Sum-rule bounds on the frontier π polarizability of 2-quinolone

2-Quinolone, C₉H₇NO, has the SMILES O=c1ccc2ccccc2[nH]1, whose order numbers its heavy atoms. It is held planar, with these (y, z) in Å: O1 (−0.87, 3.66), C2 (−0.35, 2.55), C3 (1.09, 2.28), C4 (1.58, 1.02), C5 (0.72, −0.13), C6 (1.19, −1.46), C7 (0.31, −2.53), C8 (−1.07, −2.30), C9 (−1.57, −1.00), C10 (−0.68, 0.09), N11 (−1.14, 1.39). Hydrogens lie on the outer bisectors, with C–H = 1.09 Å and N–H = 1.01 Å. Ĥ is the Coulomb Hamiltonian of 8 of its 12 valence π electrons (68 electrons in all are frozen) in 8 orbitals: π₃² π₄² π₅² π₆² of Hartree–Fock (RHF) in 6-31G, and the lowest 4 of the 5 virtual π combinations closest to the STO-3G space. Its rounded integrals define a finite-basis problem, not the continuum one. Energies are in Eh, with totals counted from E(RHF) = −474.042 Eh. The Fock levels are π₃ −0.456 (33% on N11), π₄ −0.429 (23% on C4), π₅ −0.337 (28% on C9), π₆ −0.306 (17% each on C5 and C7), π₇ 0.140 (21% on C4), π₈ 0.208 (29% on C10), π₉ 0.247 (18% on C9) and π₁₀ 0.354. Percentages are uncertified weights of orbitals on atoms and, below, of vectors in excitations i → a of the RHF determinant (only the largest are listed).

ψ is the lowest of 1764 ¹A′ states (in Cs). An excited state n, at ω above it, has strength s = |⟨n|Z|ψ⟩|², where Z sums the electrons' coordinates. Bound α_zz = 2Σs/ω, and likewise α_yy, in atomic units, from the sums m_k = Σsωᵏ, which are expectation values in ψ, and a sharp floor under ω. Bounds are rounded outwards. Widths are taken from the printed bounds; other table entries, intermediate steps and diagnostics use unrounded values.

Z takes ψ into 1763 excited ¹A′ states, as 31% π₆ → π₇, 19% π₆ → π₈ and 16% π₅ → π₇. The lowest (68% π₆ → π₇) has ω ≥ Δ = 0.257. Both ψ and Δ come from an untimed diagonalization, and are then verified. The sums are m₀ = 11.9830, m₁ = 4.51541, m₂ = 1.82409 and m₃ = 0.831692. Putting every ω at Δ gives Unsöld's α_zz ≤ 2m₀/Δ = 23.966/0.257 ≈ 93.3. The mean is a₁ = m₁/m₀ = 0.37682, so by convexity α_zz ≥ 23.966/0.37682 ≈ 63.6. With the variance b₁² = m₂/m₀ − a₁² ≈ 0.01023, the worst case is a 2×2 matrix with elements a₁, b₁ and a* that has one level at Δ. That needs a* = 0.257 + 0.01023/(0.37682 − 0.257) ≈ 0.3424, so α_zz ≤ 23.966/(0.37682 − 0.01023/0.3424) ≈ 69.1. From m₃ the true element is a₂ ≈ 0.8005, and 23.966/(0.37682 − 0.01023/0.8005) ≈ 65.8 is a lower bound again. In general the sums through m_2k fix k Lanczos steps, and α_zz = 2m₀/(a₁ − b₁²/(a₂ − b₂²/…)). As the derivatives of 1/ω alternate in sign, this is too low when cut off after a_k (Gauss), and too high when closed by the a* that puts a pole at Δ (Radau):
k | a_k | b_k | a* | α_zz ≥ | ≤ | width/middle
1 | 0.3768 | 0.1012 | 0.3424 | 63.6 | 69.1 | 8.3%
2 | 0.8005 | 0.3746 | 0.5633 | 65.8 | 66.9 | 1.7%
3 | 0.9961 | 0.4898 | 0.8113 | 66.33 | 66.62 | 0.44%
4 | 1.259 | 0.5404 | 0.9093 | 66.483 | 66.560 | 0.12%
5 | 1.487 | 0.6475 | 0.9822 | 66.522 | 66.544 | 0.033%
6 | 1.515 | 0.7052 | 1.190 | 66.5338 | 66.5406 | 0.010%

The 6 steps take 17 ms. At k = 2, Gauss puts the rounded strengths 11.40 at 0.354 and 0.58 at 0.823, and Radau 2.66 at 0.257, 9.16 at 0.399 and 0.16 at 1.084. The uncertified spectrum's main lines are 1.24 at 0.258 (68% π₆ → π₇), 4.52 at 0.362 (43% π₆ → π₈) and 1.14 at 0.387 (29% π₃ → π₇). Radau's pole at Δ gives 31% of its bound, and the real level 14% of α_zz. The upper side has 34% of the unrounded slack. The oscillator strengths sum to 2m₁ = 9.03, against 8 active electrons, and Kirkwood's continuum formula 4m₀²/8 = 71.80 is no lower bound here: it exceeds the upper one.

Y takes ψ into 1763 excited ¹A′ states, as 18% π₆ → π₈, 14% π₅ → π₈ and 12% π₃ → π₉. The lowest (68% π₆ → π₇) has ω ≥ Δ = 0.257. Here m₀ = 6.246, so α_yy ≤ 12.49/0.257 < 48.7, and then:
k | a_k | b_k | a* | α_yy ≥ | ≤ | width/middle
1 | 0.4377 | 0.09284 | 0.3047 | 28.5 | 30.6 | 7.1%
2 | 0.6940 | 0.3270 | 0.5316 | 29.37 | 29.73 | 1.2%
3 | 0.9091 | 0.3975 | 0.6756 | 29.547 | 29.628 | 0.27%

By each table's last row, the difference α_zz − α_yy lies in [36.9058, 36.9936], and its sign is settled at k = 1. At a frequency ν < 0.257, 2/ω becomes 1/(ω − ν) + 1/(ω + ν). At k = 6, the ν² coefficient of α_zz lies in [566.7, 568.5], and α_zz(ν) in:
ν | k = 1 | k = 2 | k = 6
0.077 | [66.3, 73.8] | [69.0, 70.8] | [70.097, 70.119]
0.15 | [75.5, 92.7] | [79.9, 85.2] | [82.89, 83.09]
0.23 | [101, 236] | [113, 174] | [134, 146]